Casimir bounds for a Heisenberg magnet on a graph of eight sites and nine bonds

Site i has spin sᵢ and spin vector Sᵢ (ħ = 1). Enclose the lowest eigenvalue E₀ of
  (a) H = S₁·S₂ + S₂·S₃ + S₂·S₄ + S₃·S₅ + S₄·S₅ + S₄·S₆ + S₅·S₇ + S₆·S₇ + S₆·S₈, with spin 3/2 on sites 1, 2, 5, 6 and 8; 1 on sites 3, 4 and 7
  (b) H = 3S₁·S₂ + 2S₂·S₃ + 2S₂·S₄ + S₃·S₅ + S₄·S₅ + S₄·S₆ + S₅·S₇ + 3S₆·S₇ + 3S₆·S₈, with all spins 3/2
  (c) H = 2S₁·S₂ + S₂·S₃ + S₂·S₄ + 3S₃·S₅ + 3S₄·S₅ + S₄·S₆ + 3S₅·S₇ + S₆·S₇ + 2S₆·S₈, with all spins 3/2

Bounds are rounded outwards (lower ones down, upper ones up). Percentages come from the rounded numbers as printed.

(a) Giving each term its own lowest eigenvalue, E₀ ≥ −25. Larger blocks can do better, and the addition of angular momenta solves some of them.

If the spins of two groups of sites add up to p ≥ q, the scalar product of their spin vectors is at least −q(p + 1). Allowing stars (a site with some of its neighbours), write H as the sum of the left sides in
  S₂·(S₁ + S₃ + S₄) ≥ −(3/2)·(9/2) = −27/4
  S₅·(S₃ + S₄ + S₇) ≥ −(3/2)·4 = −6
  S₆·(S₄ + S₇ + S₈) ≥ −27/4
So E₀ ≥ −39/2 = −19.5. Allowing bipartite blocks (two groups with every bond between them) gains nothing.

For an upper bound, take the state with
  S₁ + S₃ + S₄ (spin 7/2) and S₂ + S₅ (spin 3) coupled to spin 1/2 down, with scalar product −27/2 and ⟨S₁ᶻ⟩ = −9/14, ⟨S₂ᶻ⟩ = ⟨S₅ᶻ⟩ = 1/2, ⟨S₃ᶻ⟩ = ⟨S₄ᶻ⟩ = −3/7
  S₇ + S₈ (spin 5/2) and S₆ coupled to spin 1 down, with scalar product −21/4 and ⟨S₆ᶻ⟩ = 3/4, ⟨S₇ᶻ⟩ = −7/10, ⟨S₈ᶻ⟩ = −21/20
In a group of sites at its largest spin p, Sᵢ acts as sᵢ/p times the group's spin, and an inner bond gives sᵢsⱼ. The moments follow from a rule: if spins p and q are coupled to total spin S with Sᶻ = S, the first has the mean z component [S(S+1) + p(p+1) − q(q+1)]/(2S + 2). A bond between separate factors of the state gives ⟨Sᵢᶻ⟩⟨Sⱼᶻ⟩. This gives ⟨H⟩ = −81/28 − 27/14 − 27/14 − 27/14 − 27/14 + (−3/7)·(3/4) + (1/2)·(−7/10) − 21/10 − 63/20 = −1157/70 ≤ −16.5285.

Hence −19.5 ≤ E₀ ≤ −16.5285, a gap of 18% of the trial energy's depth below the spectrum's mean (at 0). Numerically (uncertified) E₀ ≈ −18.7850, so the upper bound has 76% of the slack.

(b) Term by term, E₀ ≥ −255/4.

Allowing stars, write H as the sum of the left sides in
  S₁·S₂ ≥ −(3/2)·(5/2) = −15/4
  2S₂·(S₁ + S₃ + S₄) ≥ −2·(3/2)·(11/2) = −33/2
  S₅·(S₃ + S₄ + S₇) ≥ −(3/2)·(11/2) = −33/4
  2S₆·(S₇ + S₈) ≥ −2·(3/2)·4 = −12
  S₆·(S₄ + S₇ + S₈) ≥ −33/4
The shared terms add up: 1 + 2 = 3 for S₁·S₂; 2 + 1 = 3 for S₆·S₇, S₆·S₈. So E₀ ≥ −195/4 = −48.75. Allowing bipartite blocks gains nothing.

For an upper bound, take the state with
  S₁ + S₃ + S₄ (spin 9/2) and S₂ + S₅ (spin 3) coupled to spin 3/2 up, with scalar product −33/2 and ⟨S₁ᶻ⟩ = ⟨S₃ᶻ⟩ = ⟨S₄ᶻ⟩ = 11/10, ⟨S₂ᶻ⟩ = ⟨S₅ᶻ⟩ = −9/10
  S₇ + S₈ (spin 3) and S₆ coupled to spin 3/2 up, with scalar product −6 and ⟨S₆ᶻ⟩ = −9/10, ⟨S₇ᶻ⟩ = ⟨S₈ᶻ⟩ = 6/5
This gives ⟨H⟩ = 3·(−11/4) + 2·(−11/4) + 2·(−11/4) − 11/4 − 11/4 + (11/10)·(−9/10) + (−9/10)·(6/5) + 3·(−3) + 3·(−3) = −44.82.

Hence −48.75 ≤ E₀ ≤ −44.82, a gap of 8.8% of the trial energy's depth below the spectrum's mean (at 0).

(c) Term by term, E₀ ≥ −255/4.

Allowing stars, write H as the sum of the left sides in
  S₁·S₂ ≥ −15/4
  S₆·S₈ ≥ −15/4
  S₂·(S₁ + S₃ + S₄) ≥ −33/4
  3S₅·(S₃ + S₄ + S₇) ≥ −3·(3/2)·(11/2) = −99/4
  S₆·(S₄ + S₇ + S₈) ≥ −33/4
Here 1 + 1 = 2 for S₁·S₂, S₆·S₈. So E₀ ≥ −195/4 = −48.75. Allowing bipartite blocks gains nothing.

For an upper bound, take the state with
  S₃ + S₄ + S₇ + S₈ (spin 6) and S₅ + S₆ (spin 3) coupled to spin 3 up, with scalar product −21 and ⟨S₃ᶻ⟩ = ⟨S₄ᶻ⟩ = ⟨S₇ᶻ⟩ = ⟨S₈ᶻ⟩ = 21/16, ⟨S₅ᶻ⟩ = ⟨S₆ᶻ⟩ = −9/8
  S₁ᶻ = 3/2, S₂ᶻ = −3/2
This gives ⟨H⟩ = 2·(3/2)·(−3/2) + (−3/2)·(21/16) + (−3/2)·(21/16) + 3·(−21/8) + 3·(−21/8) − 21/8 + 3·(−21/8) − 21/8 + 2·(−21/8) = −681/16 = −42.5625.

Hence −48.75 ≤ E₀ ≤ −42.5625, a gap of 15% of the trial energy's depth below the spectrum's mean (at 0).